Grand potential of free fermions on the stacked dice lattice with two types of bond at T = 1

The infinite stacked dice lattice has sites A, B and C in each cell (r₁,r₂,r₃). With a bare letter meaning cell 0, the bonds of type 1 are the translates of A–A(0,0,1), A–B, A–B(−1,0,0), A–B(0,−1,0), B–C, B–C(−1,0,0), B–C(0,−1,0) and C–C(0,0,1); those of type 2 are the translates of B–B(0,0,1). Spinless fermions hop with the one-particle matrix h, whose elements are −1 on type 1 and −2 on type 2, at zero chemical potential. With Boltzmann's constant 1, bound W = −T ln 2 − Ω, where Ω is the grand potential per site.

Bounds are rounded outwards (lower ones down, upper ones up), and the gaps between them come from the printed numbers. The factor by which the site weights grow is rounded up to a multiple of 1/2.

Over h's eigenvalues ε, Ω = ⟨ε⟩/2 − T⟨ln 2cosh(ε/2T)⟩. So W is the mean of g(x) = ln cosh((1/2)√x) over the spectrum of x = h². As a sum of T ln(1 + x/ν²) over Matsubara frequencies ν, g has derivatives of alternating sign. The absolute entries of h map the site weights (4, 7, 4) to (29, 52, 29), at most 15/2 times as much, so x ≤ 225/4.

Summing the squares in a row of hᵏ gives the diagonal of h²ᵏ.
At A and C, h²: 5×1² = 5; h⁴: 5² + 6×3² + 3×2² + 11×1² = 102; h⁶: 3×24² + 2×15² + 6×8² + 6×7² + 21×4² + 6×2² + 2×1² = 3218; h⁸: 6×105² + 102² + 3×68² + 6×38² + 2×37² + 3×36² + 6×24² + 6×22² + 6×15² + 12×12² + 18×11² + 6×6² + 6×4² + 12×2² + 2×1² = 117694.
At B, h²: 2×2² + 6×1² = 14; h⁴: 14² + 2×4² + 12×3² + 6×2² = 360; h⁶: 2×54² + 6×24² + 12×10² + 2×8² + 12×7² + 6×4² + 12×2² = 11348; h⁸: 360² + 2×166² + 12×105² + 6×100² + 12×34² + 12×24² + 2×16² + 12×15² + 24×12² + 6×8² + 6×4² = 404944.

For k = 0, 1, …, the moments mₖ = ⟨xᵏ⟩ begin 1, 8, 188, 5928, 213444, 8347168, 345545144, 14901345712. The means of (225/4 − x)xᵏ begin 193/4, 262, 4647, 120006, 3659057, 123983056.

A Gauss, Radau or Lobatto rule replaces the spectrum by a few weighted nodes with the same moments up to order K, fixing none, one or both ends of x's range as nodes. The others are the roots of a polynomial that is orthogonal under the weight which vanishes at those ends. The rule integrates a Hermite interpolant of g, whose remainder has one sign, so rules with a node at 0 give lower bounds and the others upper bounds.
K = 1: Lobatto gives (193/225) g(0) + (32/225) g(225/4), so W ≥ 0.434.
   Gauss gives g(8), so W ≤ 0.779.
K = 2: Radau gives (31/47) g(0) + (16/47) g(47/2), so W ≥ 0.591.
   Radau gives 0.9494 g(1048/193) + 0.05057 g(225/4) ≈ 0.536 + 0.155, so W ≤ 0.691.
K = 3: Lobatto gives 0.5952 g(0) + 0.3835 g(4647/262) + 0.02128 g(225/4) ≈ 0 + 0.547 + 0.065, so W ≥ 0.612.
   Gauss, from the roots of 31x² − 1106x + 3020, gives 0.8311 g(2.979) + 0.16894 g(32.698) ≈ 0.2773 + 0.3665, so W ≤ 0.644.
K = 4: Radau, from the roots of 755x² − 37068x + 311643, gives 0.5039 g(0) + 0.3997 g(10.77) + 0.09642 g(38.33) ≈ 0 + 0.3935 + 0.2318, so W ≥ 0.625.
   Radau, from the roots of 622295x² − 18291102x + 39387852, gives 0.7831 g(2.340) + 0.20665 g(27.053) + 0.01026 g(225/4) ≈ 0.2097 + 0.3953 + 0.0314, so W ≤ 0.637.
K = 5: Lobatto, from the roots of x² − 40.7237x + 264.264, gives 0.4526 g(0) + 0.4078 g(8.100) + 0.13357 g(32.623) + 0.006033 g(225/4) ≈ 0 + 0.3207 + 0.2893 + 0.0184, so W ≥ 0.6284.
   Gauss, from the roots of 157039x³ − 10148926x² + 151832531x − 237589352, gives 0.72334 g(1.7680) + 0.224214 g(19.9360) + 0.05245 g(42.92) ≈ 0.14931 + 0.34771 + 0.13553, so W ≤ 0.6326.

Gaps are relative to the last row's midpoint, W ≈ 0.631, and some odd K are skipped.
K | W ≥ | W ≤ | gap/W
6 | 0.6302 | 0.6318 | 0.25%
7 | 0.63065 | 0.63124 | 0.094%
8 | 0.63086 | 0.63110 | 0.038%
10 | 0.630949 | 0.630985 | 0.0057%
12 | 0.6309615 | 0.6309674 | 0.00094%
14 | 0.63096377 | 0.63096472 | 0.00015%
These rules and 14 exact moments took 0.3 s. The high-temperature series begins 1 − 47/48 + 247/120 − 14399/2560 ≈ −3.545, with growing terms from the second on. Over a range of T, K = 8 gives:
T | W ≥ | W ≤
4 | 0.236423 | 0.236424
2 | 0.416880 | 0.416881
1 | 0.63086 | 0.63110
1/2 | 0.8139 | 0.8207
1/4 | 0.930 | 0.962

Now reverse the hopping's sign on the B–C(0,−1,0) bonds.
At A and C, h²: 5×1² = 5; h⁴: 5² + 6×3² + 2² + 11×1² = 94; h⁶: 2×22² + 20² + 2×15² + 2×8² + 6×7² + 18×4² + 4×2² + 2×1² = 2546.
At B, h²: 2×2² + 6×1² = 14; h⁴: 14² + 2×4² + 12×3² + 2×2² = 344; h⁶: 2×54² + 4×22² + 2×20² + 4×10² + 2×8² + 12×7² + 8×2² = 9716.
The moments become 1, 8, 532/3, 4936, 150212, 14453024/3, …, first differing at m₂. With the same K for both models, it takes K = 6 to prove that this lowers Ω, by W ≥ 0.6336 against the old bound, W ≤ 0.6318.